Ground-state bootstrap of a Kerr oscillator with three-photon driving

A bosonic mode a has, with no cut-off on the number of quanta,
  H = a†²a² − 0.25(a†³ + a³).
Bound its lowest eigenvalue E₀ on both sides.

Bounds, including derived ones, are rounded outwards (lower ones down, upper ones up). Widths, growth factors and percentages come from the printed numbers, and keep two significant digits.

H conserves a†a modulo 3. Means are taken in a ground state, averaged over all phase rotations that fix H and complex conjugation, so they are real. The equation of motion is
  [a, H] = 2a†a² − 0.75a†²
For y(m, n) = ⟨a†ᵐaⁿ⟩, stationarity is the recursion
  2(m − n) y(m + 1, n + 1) + 0.75n y(m + 2, n − 1) − 0.75m y(m − 1, n + 2) + (m − n)(m + n − 1) y(m, n) + 0.75n(n − 1) y(m + 1, n − 2) − 0.75m(m − 1) y(m − 2, n + 1) + 0.25n(n − 2)(n − 1) y(m, n − 3) − 0.25m(m − 2)(m − 1) y(m − 3, n) = 0
Some of its first cases, as ⟨[O, H]⟩ = 0, are
  O = a³: 6⟨a†a⁴⟩ − 2.25⟨a†²a²⟩ + 6⟨a³⟩ − 4.5⟨a†a⟩ − 1.5 = 0
  O = a†a⁴: 6⟨a†²a⁵⟩ + 0.75⟨a⁶⟩ − 3⟨a†³a³⟩ + 12⟨a†a⁴⟩ − 9⟨a†²a²⟩ − 6⟨a†a⟩ = 0
No operator lowers the ground energy, so ⟨O†[H, O]⟩ ≥ 0:
  O = a: −2⟨a†²a²⟩ + 0.75⟨a³⟩ ≥ 0
  O = a†: 2⟨a†²a²⟩ − 0.75⟨a³⟩ + 4⟨a†a⟩ ≥ 0
  O = a†a: 2.25⟨a³⟩ ≥ 0
  O = a²: −4⟨a†³a³⟩ + 1.5⟨a†a⁴⟩ − 2⟨a†²a²⟩ + 1.5⟨a³⟩ ≥ 0
  O = a†²: 4⟨a†³a³⟩ − 1.5⟨a†a⁴⟩ + 26⟨a†²a²⟩ − 4.5⟨a³⟩ + 32⟨a†a⟩ + 4 ≥ 0

A product of two consecutive integers is nonnegative, so it may be subtracted:
  H − 0.0321(a†a − 1)(a†a − 2) − 0.000104(a†a − 2)(a†a − 3) = 0.967796a†²a² − 0.25(a†³ + a³) + 0.064616a†a − 0.064824
This equals −0.12944 + v†Gv, where the positive pivots of G's Gaussian elimination show that it is a sum of squares:
  v = (a², a†), G = [0.967796, −0.25; −0.25, 0.064616], pivots ≈ 0.97, 3.6×10⁻⁵
So E₀ ≥ −0.12944. With squares only, the optimum has ⟨(a†a − 1)(a†a − 2)⟩ = −0.11, which no whole number of quanta allows. Imposing (a†a − 1)(a†a − 2) ≥ 0 and (a†a − 2)(a†a − 3) ≥ 0, chosen near the mean number of quanta that diagonalization gives, closes 62% of its distance from the best upper bound found below.

By themselves, squares O†O with O above degree 2 add nothing, since their leading terms can't cancel. They count in the rows that impose both ⟨O†O⟩ ≥ 0 and ⟨O†[H, O]⟩ ≥ 0, which do not use the products. The table has the least and greatest ⟨H⟩ that the constraints allow, for all O up to a degree, from exactly checked semidefinite duals. The width between them is relative to 0.120, the best upper bound's gain over the best coherent state, whose energy is about −0.0066.

constraints | free moments | lower | upper | width | seconds
squares only | 3 | −0.13279 | none | — | 0.02
squares and such products | 3 | −0.12918 | none | — | 0.03
both, degree 2 | 4 | −0.13279 | −0.053 | 0.66 | 0.05
both, degree 3 | 6 | −0.12710 | −0.065 | 0.52 | 0.07
both, degree 4 | 8 | −0.126993067 | −0.066 | 0.51 | 0.08
both, degree 5 | 9 | −0.126993062 | −0.126993061 | 8.3×10⁻⁹ | 0.1

A trial state with 70 oscillator states gives E₀ ≤ −0.126993061. With constraints left out at degree 4, each bound's distance from the opposite end of the best interval, [−0.126993062, −0.126993061], grows by the factor in brackets:

restriction | lower | upper
O above degree 2 only annihilates | −0.1326 (×9.3×10⁵) | −0.064 (×1.0)
O above degree 2 has at most one creation operator | −0.1326 (×9.3×10⁵) | −0.066 (×1.0)
⟨O†[H, O]⟩ ≥ 0 only to degree 3, stationarity kept | −0.12699367 (×100) | −0.066 (×1.0)
⟨O†O⟩ only to degree 3 | −0.12710 (×18000) | −0.066 (×1.0)

With ⟨H⟩ at most the trial state's energy, the constraints bound other means, beside uncertified values.

mean of | certified at degree 4 | an optimum with squares only
a†a | [1.03239, 1.03240] | 1.13
a†²a² | [0.13105, 0.13107] | 0.15

The best coherent state, rounded to a = 0.4, gives E₀ ≤ −0.006. On the Fock states |1⟩, |4⟩,
  H = [0, −0.5√6; −0.5√6, 12],
and the vector (1, 0.1) gives E₀ ≤ −0.1237. The ratio ⟨a†²a²⟩/⟨a†a⟩² is in [0.1229, 0.1230], so the number distribution is narrower than Poisson's.